Bounds from concavity in the attractive Hubbard model on the cross-linked ladder at n = 3/4

Spin-½ electrons move on an infinite one-dimensional lattice with sites A and B in each cell. Each cell's bonds, with the far end's cell offset in brackets, are of three types:
  α (legs): A–A(1), B–B(1), with t = 1
  β (rungs): A–B, with t = 1
  γ (diagonals): A–B(1), B–A(1), with t = 0.5
Each site has five bonds.

  H = −Σ_bonds t T_ij + Σ_sites U d_i,

with T_ij = Σ_σ (c†_iσ c_jσ + h.c.), n_i = n_i↑ + n_i↓ and d_i = n_i↑ n_i↓. Here U = −4. There are n = 3/4 electrons per site, or 3/2 per cell, and e is the ground-state energy per site. Let x = 0.5 be the hopping on the γ bonds. What do energy bounds at other values of x prove about w = ⟨∂H/∂x⟩ per site, in any ground state at x = 0.5?

Bounds on e and w are rounded outwards (lower ones down, upper ones up). Gaps come from the printed numbers.

Here w = −⟨T_ij on γ bonds⟩, averaged over equivalent terms. The ground state at x = 0.5 is a trial state at any other x, so e(x) ≤ e(0.5) + (x − 0.5)w. A lower bound at a larger x therefore limits w from below, and one at a smaller x from above.

Lower bounds come from Anderson's argument. In a symmetry-averaged state equivalent terms have equal means, so one cell of H − μ Σ n_i has the same mean as any cluster operator h with the same total coefficient for each type of term. That mean is at least the lowest level of h over all particle numbers. All sites are equivalent. The coefficients are optimized on the sites A0 B0 A1 B1, and then on A0 B0 A1 B1 A2 B2 A3 B3, there with T_ij and S_i·S_j allowed on further pairs (S_i the spin at i), in 5 s a point. Sites are named by position, so B1 is site B of cell 1. Upper bounds are from matrix-product states of bond dimension up to 56. The gap between the two is given relative to the energy that the upper bound gains over uncorrelated sites, filled at random so as to minimize just the on-site terms.

At x = 0.5, with sites numbered from 1 as listed, the coefficients on four sites, at μ = −1.86, round to
  h = −2(T_13 + T_24)/2 − (T_12 + T_34)/2 − (T_14 + T_23)/2 − 8(d_1 + d_2 + d_3 + d_4)/4 + 3.72(n_1 + n_2 + n_3 + n_4)/4.
With 0, 1, 2, … electrons the lowest levels are about 0.00, −1.07, −2.813, −2.41, −2.812, −1.62, −1.70, −0.49, −0.56. The proved minimum gives e ≥ [−2.8129 − 1.86 × 1.5]/2 ≥ −2.802.

At x = 1, the coefficients on four sites, at μ = −1.23, round to
  h = −2(T_13 + T_24)/2 − (T_12 + T_34)/2 − 2(T_14 + T_23)/2 − 8(d_1 + d_2 + d_3 + d_4)/4 + 2.46(n_1 + n_2 + n_3 + n_4)/4.
The levels are about 0.00, −1.89, −4.402, −3.85, −4.402, −3.68, −4.15, −3.20, −3.08. The proved minimum gives e ≥ [−4.4019 − 1.23 × 1.5]/2 ≥ −3.124.

The table's other lower bounds, including all those on 8 sites, come from separate certificates that are not shown. Unless stated otherwise, what follows uses the better lower bound in each row.
x | lower bound, 4 sites | lower bound, 8 sites | upper bound | uncorrelated sites | gap
0 | −2.571 | −2.245 | – | – | –
0.125 | −2.624 | −2.272 | – | – | –
0.25 | −2.680 | −2.303 | −2.224 | −1.500 | 11%
0.375 | −2.740 | −2.339 | – | – | –
0.5 | −2.802 | −2.380 | −2.304 | −1.500 | 9.5%
0.75 | −2.938 | −2.481 | – | – | –
1 | −3.124 | −2.614 | −2.526 | −1.500 | 8.6%
1.5 | −3.750 | −3.014 | – | – | –
2 | −4.467 | −3.551 | – | – | –

The chords from x = 0.5 are:
  to 0: w ≤ (−2.304 + 2.245)/0.5 ≤ −0.118
  to 0.125: w ≤ (−2.304 + 2.272)/0.375 ≤ −0.085
  to 0.25: w ≤ (−2.304 + 2.303)/0.25 ≤ −0.004
  to 0.375: w ≤ (−2.304 + 2.339)/0.125 ≤ 0.280
  to 0.75: w ≥ (−2.481 + 2.304)/0.25 ≥ −0.708
  to 1: w ≥ (−2.614 + 2.304)/0.5 ≥ −0.620
  to 1.5: w ≥ (−3.014 + 2.304) ≥ −0.710
  to 2: w ≥ (−3.551 + 2.304)/1.5 ≥ −0.832
So −0.620 ≤ w ≤ −0.118, from x = 1 and 0. The trial state has −0.358 (uncertified). With four sites the range is −1.442 to 0.534. The short chord to 0.75 is not the best, and over so small a step the gap 0.076 amounts to 0.30 in w.

At x = 0.25 the best chords go to 0.75 and 0: w ≥ (−2.481 + 2.224)/0.5 ≥ −0.514 and w ≤ (−2.224 + 2.245)/0.25 ≤ 0.084, against −0.287 in the trial state.
At x = 1 the best chords go to 1.5 and 0.375: w ≥ (−3.014 + 2.526)/0.5 ≥ −0.976 and w ≤ (−2.526 + 2.339)/0.625 ≤ −0.299, against −0.540 in the trial state.
These two ranges overlap, so they do not prove that w changes at all. Concavity also fills in the table: e(0.625) is at least the average of −2.380 and −2.481, so at least −2.431, and at most −2.304 + 0.125 × (−0.118) ≤ −2.318.